Cutting an 11-site piece of the triangular lattice into fragments: lower bounds in the extended Hubbard model

The sites, with one orbital each, lie on a triangular grid:

 1   2
   3   4       5   6
     7   8   9  10
      11

The 17 nearest-neighbour bonds are 1–2–3–4, 5–6, 7–8–9–10, 1–3, 2–4, 3–7, 4–7, 4–8, 5–9, 5–10, 6–10, 7–11 and 8–11. The Hamiltonian is H = −t Σ hᵢⱼ + U Σ nᵢ↑nᵢ↓ + V Σ (nᵢ − 1)(nⱼ − 1), where hᵢⱼ = Σσ (c†ᵢσ cⱼσ + h.c.) hops along a bond. Here t = 1, U = 3 and V = 1 on the bonds, so energies are in units of t.

We bound E₀, the lowest energy of this finite lattice model with 13 electrons, using interacting pieces of at most five sites.

Bounds are rounded outwards (lower ones down, upper ones up, after a tiny safety margin that can shift even round values). Gaps and percentages come from the printed numbers.

From above, the best determinant found gives −4.278 and a Lanczos vector of spin 1/2 over 152,460 determinants gives E₀ ≤ −5.080, with a hopping energy of −13.1. For a lower bound, put xᵢ = nᵢ − 1 and qᵢ = xᵢ²/2. Since Σxᵢ = 2, the on-site terms equal 3Σqᵢ + 3, and any multiple μ(Σxᵢ − 2) can be subtracted. If H is cut into pieces, E₀ is at least the sum of their lowest eigenvalues, each taken over all electron numbers N and spins S (Anderson's bound).

Start with the bonds. Each term is shared equally among those of the 17 pieces that contain it. Here μ = 4.2, which leaves a constant of 11.4. Like pieces share a row.

piece | how many | N, S | energy ≥
−h₁₂ + 1.5q₁ + q₂ − 2.1x₁ − 1.4x₂ + x₁x₂ | 3 | 3, 1/2 | −2.151
−h₁₃ + 1.5q₁ + 0.75q₃ − 2.1x₁ − 1.05x₃ + x₁x₃ | 3 | 2, 0 | −2.184
−h₂₃ + q₂ + 0.75q₃ − 1.4x₂ − 1.05x₃ + x₂x₃ | 3 | 2, 0 | −2.096
−h₃₄ + 0.75(q₃ + q₄) − 1.05(x₃ + x₄) + x₃x₄ | 5 | 2, 0 | −2.129
−h₅₉ + q₅ + q₉ − 1.4(x₅ + x₉) + x₅x₉ | 3 | 2, 0 | −2.001

So E₀ ≥ 11.4 − 3×2.151 − 3×2.184 − 3×2.096 − 5×2.129 − 3×2.001 = −24.541. The pieces' ground states disagree: ⟨q₂⟩ is 0.195 in {1, 2} but 0.266 in {2, 4} (the symmetry-averaged trial state has 0.182). Moving a little of a term to the piece where it contributes the higher energy raises the sum.

The next table tunes the shares, then adds a free-electron piece that spans the whole graph (its minimum is −Σ|one-electron levels|), and then lets overlapping pieces trade terms Sᵢ·Sⱼ, xᵢxⱼ and longer hops that cancel in the sum. Each entry has its own tuned μ. A piece that lies inside a larger one is dropped. A linking piece is a bond that those rings miss, with its neighbours if that makes at most six.

pieces | how many | sites in each | equal | tuned | free piece | trades | gap/hopping energy | seconds
bonds | 17 | 2 | −24.45 | −23.91 | −9.46 | −9.46 | 33% | 1.8
stars (a site and its neighbours) | 6 | 4–5 | −8.54 | −6.53 | −6.22 | −5.93 | 6.5% | 4.5
connected triples | 25 | 3 | −15.16 | −8.82 | −7.17 | −7.06 | 15% | 5.8
triangles with linking pieces | 8 | 2–3 | −11.01 | −9.83 | −7.21 | −7.19 | 16% | 1.2
connected sets of four | 36 | 4 | −14.26 | −7.06 | −6.55 | −6.30 | 9.3% | 26
fused triangles (joined in pairs where they share a bond) with linking pieces | 6 | 2–4 | −8.92 | −7.92 | −6.63 | −6.56 | 11% | 1.5

For the stars, the three steps remove 58%, 9% and 8% of the equal shares' gap.

Here is a whole certificate on the stars, with the shares from the column “free piece” rounded. Here μ = 1.47, which leaves a constant of 5.94. A piece's slack is its mean in the trial state less its bound.

piece | copies | N, S | energy ≥ | slack
−0.88h₁₂ − 0.73h₁₃ − 0.64h₂₃ − 0.55h₂₄ − 0.51h₃₄ − 0.31h₃₇ − 0.25h₄₇ + 3q₁ + 2.98q₂ + 2.66q₃ + 1.89q₄ + 0.48q₇ − 1.31x₁ − 1.24x₂ − 1.23x₃ − 0.54x₄ − 0.07x₇ + x₁x₂ + x₁x₃ + x₂x₃ + 0.98x₂x₄ + 0.89x₃x₄ + 0.58x₃x₇ + 0.27x₄x₇ | 1 | 5, 1/2 | −2.306 | 0.208
−0.01(h₂₄ + h₃₄ + h₄₇ + h₄₈) + 0.02(q₂ + q₇) + 0.01(q₃ + q₈) + 0.11q₄ − 0.01(x₂ + x₃ + x₇ + x₈) − 0.04x₄ + 0.02(x₂x₄ + x₃x₄ + x₄x₈) + 0.01(x₃x₇ + x₇x₈) + 0.03x₄x₇ | 1 | 7, 1/2 | −0.033 | 0.020
−0.09h₃₄ − 0.19h₃₇ − 0.14h₄₇ − 0.06h₄₈ − 0.25h₇₈ − 0.27h₇,₁₁ − 0.18h₈,₁₁ + 0.33q₃ + 0.36q₄ + 1.98q₇ + 0.43q₈ + 1.23q₁₁ − 0.07x₃ − 0.19x₄ − 0.76x₇ − 0.23x₈ − 0.6x₁₁ + 0.09x₃x₄ + 0.41x₃x₇ + 0.55x₄x₇ + 0.3x₄x₈ + 0.42x₇x₈ + 0.76x₇x₁₁ + 0.2x₈x₁₁ | 1 | 6, 0 | −0.699 | 0.155
−0.09h₄₇ − 0.3h₄₈ − 0.18h₇₈ − 0.27h₇,₁₁ − 0.25h₈₉ − 0.44h₈,₁₁ + 0.64q₄ + 0.52(q₇ + q₉) + 2.42q₈ + 1.77q₁₁ − 0.14x₄ − 0.31x₇ − 0.82x₈ − 0.26x₉ − 0.65x₁₁ + 0.15x₄x₇ + 0.68x₄x₈ + 0.57x₇x₈ + 0.24x₇x₁₁ + 0.7x₈x₉ + 0.8x₈x₁₁ | 1 | 7, 1/2 | −0.943 | 0.220
−0.74(h₅₆ + h₆,₁₀) − 0.41(h₅₉ + h₉,₁₀) − 0.67h₅,₁₀ + 2.86(q₅ + q₁₀) + 3q₆ + 1.2q₉ − 1.06(x₅ + x₁₀) − 1.28x₆ − 0.26x₉ + x₅x₆ + x₆x₁₀ + 0.75(x₅x₉ + x₉x₁₀) + 0.98x₅x₁₀ | 1 | 5, 1/2 | −1.605 | 0.100
−0.12(h₅₉ + h₉,₁₀) − 0.04h₅,₁₀ − 0.09h₈₉ + 0.14(q₅ + q₈ + q₁₀) + 1.28q₉ − 0.12(x₅ + x₁₀) − 0.07x₈ − 0.49x₉ + 0.25(x₅x₉ + x₉x₁₀) + 0.02x₅x₁₀ + 0.3x₈x₉ | 1 | 6, 0 | −0.272 | 0.096
−0.12h₁₂ − 0.27h₁₃ − 0.36h₂₃ − 0.44h₂₄ − 0.39h₃₄ − 0.5h₃₇ − 0.51h₄₇ − 0.63h₄₈ − 0.26(h₅₆ + h₆,₁₀) − 0.47(h₅₉ + h₉,₁₀) − 0.29h₅,₁₀ − 0.57h₇₈ − 0.46h₇,₁₁ − 0.66h₈₉ − 0.38h₈,₁₁ − 0.16(x₁ + x₃) − 0.22(x₂ + x₁₁) − 0.56x₄ − 0.29(x₅ + x₁₀) − 0.19x₆ − 0.32x₇ − 0.34x₈ − 0.46x₉ | 1 | free | −6.338 | 0.377

So E₀ ≥ 5.94 − 2.306 − 0.033 − 0.699 − 0.943 − 1.605 − 0.272 − 6.338 = −6.256. The slacks add up to 1.176, which is this certificate's gap, and 32% of that lies in the free piece. The best entry in the table of all the cuts gives −5.93 ≤ E₀ ≤ −5.080.